19 particles with the Coulomb repulsion 1/r in a periodic 3D cell

19 identical classical particles lie in a periodic cell of volume 19, which is the primitive cell of an fcc lattice. They and their images interact by v(r) = 1/r, in a uniform neutralizing background. Enclose e₀, the least value of the energy per particle e.

Bounds, including those on the frustration, are rounded outwards (lower ones down, upper ones up). Gaps come from the printed bounds.

The edges are 2.995, 2.995, 2.995, and the wave exp(2πik·x) with indices (n₁ n₂ n₃) has k² = q/17.942, where q = 3n₁² + 3n₂² + 3n₃² − 2n₁n₂ − 2n₁n₃ − 2n₂n₃. Take Ewald's split v = s + w with s = erfc(√π r)/r, and let a hat denote the Fourier transform. Then e = b + ½ Σ s(r) + ½ Σ m ŵ(k). The first sum is over a particle's partners and images, averaged over particles, and the second over k ≠ 0, with m = |Σ exp(2πik·x)|²/361. The constant is b = [−ŝ(0) − w(0)]/2 = −1.5. Both sums are nonnegative, and a particle's own images give 1.20×10⁻¹³, so e₀ ≥ −1.5000.

A Bravais lattice fits if its reciprocal basis has integer indices with determinant ±19. The best found are:
basis | q | first three r (partners) | ½ Σ s | ½ Σ m ŵ | e, at most
(1 −1 −2) (2 −1 1) (2 3 2) | 20, 20, 19 | 1.022 (2), 1.034 (2), 1.081 (2) | 0.030934 | 0.034263 | −1.43480
(2 −1 0) (3 2 2) (1 0 3) | 19, 19, 24 | 0.933 (2), 1.103 (2), 1.169 (2) | 0.0345 | 0.0363 | −1.4292
(1 0 2) (3 3 2) (2 −1 −1) | 11, 24, 24 | 0.878 (2), 0.906 (2), 1.148 (2) | 0.0625 | 0.0857 | −1.3518
(1 0 2) (3 2 1) (0 3 2) | 11, 20, 27 | 0.819 (2), 0.959 (2), 1.211 (2) | 0.070 | 0.089 | −1.341
The best of 304 numerical descents is lower by 0.00299. A particle's nearest partners average 2.84 at 1.02–1.04, 0.84 at 1.05–1.06, 0.84 at 1.07–1.08, 0.63 at 1.12, 4.42 at 1.15–1.18 and 1.89 at 1.22–1.23, and its verified energy gives e₀ ≤ −1.43779.

Following Delsarte and Yudin, move a function g(x) = Σ g_k cos(2πk·x)/19 from the first sum to the second. Both stay nonnegative if g lies below s summed over images and g_k ≥ −ŵ(k), and the bound rises by [g₀ − g(0)]/2. Linear programs find g, and Taylor bounds on boxes prove the inequality. Gaps are relative to the 0.0622 between b and the upper bound. Unused waves have g_k = 0, so their ½ Σ m ŵ is dropped, which is listed for the best trial on the same scale. The relaxed (dual) optimum can give an unused wave an impossible m ≤ −0.002, and the first with k² < 5.5 is named.
q up to | waves | lower bound | gap | dropped | violated | seconds
4 | 14 | −1.4897 | 83% | 53% | m(2 1 1) = −0.24 | 0.2
12 | 58 | −1.4763 | 62% | 50% | m(2 2 0) = −0.38 | 0.3
20 | 112 | −1.4648 | 43% | 19% | m(4 3 2) = −0.040 | 0.2
43 | 306 | −1.44515 | 12% | 0.21% | m(4 4 4) = −0.26 | 0.5
64 | 536 | −1.44372 | 9.5% | under 0.1% | m(6 5 4) = −0.0047 | 2.0
84 | 868 | −1.44372 | 9.5% | under 0.1% | – | 2.6
So −1.44372 ≤ e₀ ≤ −1.43779.

Some waves of the best certificate, with m averaged over those related by symmetry (uncertified; 0 means zero within the solvers' tolerance):
indices | number | q | k | ŵ | ŵ + g_k | m, relaxed | m, trial
(1 1 1) | 8 | 3 | 0.409 | 1.13 | 1.13 | 0 | 1×10⁻⁸
(1 1 0) | 6 | 4 | 0.472 | 0.709 | 0.701 | 0 | 3×10⁻⁶
(2 1 1) | 12 | 8 | 0.668 | 0.176 | 0.155 | 0 | 0.0015
(2 2 1) | 24 | 11 | 0.783 | 0.0757 | 0.0543 | 0 | 5×10⁻⁵
(2 2 2) | 8 | 12 | 0.818 | 0.0582 | 0.0368 | 0 | 8×10⁻⁵
(2 2 0) | 6 | 16 | 0.944 | 0.0217 | 0.0050 | 0 | 5×10⁻⁸
(3 2 2) | 24 | 19 | 1.029 | 0.0108 | 0 | 0.0055 | 0.033
(3 2 1) | 24 | 20 | 1.056 | 0.00861 | 0 | 0.17 | 0.15
(3 3 2) | 24 | 24 | 1.157 | 0.00356 | 0 | 0.17 | 0.24
(3 3 1) | 24 | 27 | 1.227 | 0.00187 | 0 | 0.11 | 0.045
(3 3 3) | 8 | 27 | 1.227 | 0.00187 | 0 | 0.22 | 0.0002
Over all waves, and from unrounded values, the trial's ½ Σ (ŵ + g_k) m is 48% of the gap, with 23% from (2 1 1), and its pairs' s − g is the rest.

The infinite bcc crystal has e = −1.44423. This cell provably frustrates it, by between 0.00051 and 0.0065 per particle.